Bosons with three-body repulsion on the kagome lattice at fixed chemical potential: moment bootstrap

Each site of the infinite kagome lattice (corner-sharing triangles) holds any number of bosons, n = b†b. A site has 4 neighbours.
H = −Σ_⟨ij⟩ (b_i†b_j + h.c.) + 8 Σ n_i(n_i − 1) + (16/3) Σ n_i(n_i − 1)(n_i − 2) − 3 Σ n_i.
Bound e, the lowest energy per site over all particle numbers.

Bounds and proved ranges are rounded outwards (lower ends down, upper ends up). Gaps come from the rounded bounds.

For a first lower bound, dropping (b_i − b_j)†(b_i − b_j) ≥ 0 from every bond leaves 8n(n − 1) + (16/3)n(n − 1)(n − 2) − 7n on each site. For n = 0, 1, 2, … this convex function starts 0, −7, 2, 59, so e ≥ −7.

Trial states give the upper bounds −3.514 from a mean-field product with ⟨n⟩ = 0.86 and |⟨b⟩| = 0.65; −3.601 from a product of clusters of 3 sites.

The bootstrap works with the moments of a large periodic lattice's ground state, which stays a ground state when averaged over the space group, complex conjugation and the global phase. Let 1 be a neighbour of site 0, and average over the choices. Then
e = −3⟨n⟩ + 8⟨b†²b²⟩ + (16/3)⟨b†³b³⟩ − 4⟨b₀†b₁⟩.
Minimizing this under constraints that the ground state obeys gives a lower bound. For any operators O, the matrix ⟨O†O′⟩ is positive (positivity), and ⟨[H, O]⟩ = 0 (stationarity). As no O can lower the energy, the matrix G(O, O′) = ½⟨O†[H, O′] + O′†[H, O]⟩ is positive too (stability). For example,
G(b, b) = 3⟨n⟩ − 16⟨b†²b²⟩ − 16⟨b†³b³⟩ + 4⟨b₀†b₁⟩
G(b†, b†) = −3 + 29⟨n⟩ + 64⟨b†²b²⟩ + 16⟨b†³b³⟩ − 4⟨b₀†b₁⟩
G(n, n) = 4⟨b₀†b₁⟩
G(b², b²) = −10⟨b†²b²⟩ − 64⟨b†³b³⟩ − 32⟨b†⁴b⁴⟩ + 8⟨b₀†²b₀b₁⟩
G(b†b², b†b²) = −13⟨b†²b²⟩ − 109⟨b†³b³⟩ − 96⟨b†⁴b⁴⟩ − 16⟨b†⁵b⁵⟩ + 8⟨b₀†²b₀b₁⟩ + 4⟨b₀†³b₀²b₁⟩
G(b†², b†²) = 20 + 424⟨n⟩ + 778⟨b†²b²⟩ + 320⟨b†³b³⟩ + 32⟨b†⁴b⁴⟩ − 16⟨b₀†b₁⟩ − 8⟨b₀†²b₀b₁⟩
G(b, b†b²) = −13⟨b†²b²⟩ − 48⟨b†³b³⟩ − 16⟨b†⁴b⁴⟩ + 4⟨b₀†²b₀b₁⟩

The first rung is positivity for the operators 1, b₀², b₀³, and b, b† and n on site 0 and its 4 neighbours. Later rungs add stationarity and stability, which grow with the moments in use, and these groups of operators with their adjoints (not counting any that the first rung has):
hops (8 operators): b_i†b_j, n_j on bonds at site 0
far (44 operators): b within three steps
two-step (28 operators): b_i†b_k for two-step paths that contain site 0, other than the hops
cubics (42 operators): b_i, n_i b_i, n_i b_j, b_i†b_j² on the hops' bonds
pairs (17 operators): b_i², b_i b_j there
quartics (25 operators): b_i†²b_i², b_i†²b_i b_j, n_i n_j there
integers: ⟨O†(n₀ − m)(n₀ − m − 1)O′⟩ is positive, for m = 0…3 and O of degree 2 or less
Each dual certificate is checked in interval arithmetic. Its residual is controlled by a priori bounds ⟨b†ᵏbᵏ⟩ ≤ 1.5, 0.63, 0.29, 0.17, … for k = 1, 2, …, which follow from G(bᵏ, bᵏ) ≥ 0.

Each row keeps the earlier constraints. Where there was a choice, the first column shows the gap that each candidate would leave, and the best was taken. Gaps to −3.601 are relative to the size of the best trial state's hopping energy, which is 1.74.
gap if added | added | moments | largest matrix | e ≥ | gap | seconds (other candidates excluded)
– | first rung | 9 | 6 | −7.001 | 195% | 0.02
– | stationarity and stability | 18 | 6 | −7.001 | 195% | 0.01
hops 73%, far 195%, two-step 87%, cubics 27%, pairs 195%, quartics 192%, integers 195% | cubics | 68 | 26 | −4.070 | 27% | 0.03
hops 25%, far 23%, two-step 25%, pairs 27%, quartics 26%, integers 27% | far | 181 | 48 | −3.996 | 23% | 0.1
hops 21%, two-step 22%, pairs 23%, quartics 21%, integers 23% | quartics | 224 | 48 | −3.972 | 21% | 0.2
hops 19%, two-step 20%, pairs 21%, integers 21% | hops | 285 | 48 | −3.923 | 19% | 0.2
two-step 16%, pairs 18%, integers 18% | two-step | 517 | 67 | −3.888 | 16% | 0.5
pairs 16%, integers 16% | integers | 532 | 67 | −3.882 | 16% | 0.6
– | pairs | 540 | 67 | −3.877 | 16% | 0.7
The last rung has 27 stationarity equations. Its gap is 19% without quartics, 19% without stability, 19% without cubics, 19% without far, 19% without hops, 18% without two-step and still 16% without any one of integers, pairs or stationarity.

Some optimal moments of the first and last rungs follow. They are uncertified, and quantities at an optimum use their unrounded values. Extremizing a moment on the last rung, with the energy held below the best trial state's, proves a range for it. A dash marks a first-rung moment that isn't in e.
moment | first rung | last rung | proved range
⟨n⟩ | 1.00 | 0.90 | 0.70 to 1.04
⟨b†²b²⟩ | 0.00 | 0.09 | 0.03 to 0.23
⟨b₀†b₁⟩ | 1.00 | 0.48 | 0.26 to 0.64
⟨n₀n₁⟩ | – | 0.77 | 0.43 to 1.06
⟨b†³b³⟩ | 0.000 | 0.002 | −0.001 to 0.012
The bounds leave open whether the density is exactly 1. In all, −3.877 ≤ e ≤ −3.601. Fitted to the last rung's moments, the operator A ≈ b₀ + 2.09n₀b₀ − 0.56 Σ_j b_j + 0.26n₀ Σ_j b_j − 0.27 Σ_j n_j b_j has ⟨A†A⟩ = 0.0047 before rounding, against 0.90 for its first term alone, so its square is a nearly tight constraint.

With stationarity, stability, cubics, far and quartics added, at other chemical potentials:
coefficient of Σ n | e ≥ | trial state's e | ⟨n⟩
1 | −1.00 | −0.79 | 0.30 to 0.73
−7 | −8.01 | −7.45 | 0.87 to 1.27
−11 | −12.72 | −11.87 | 0.99 to 1.54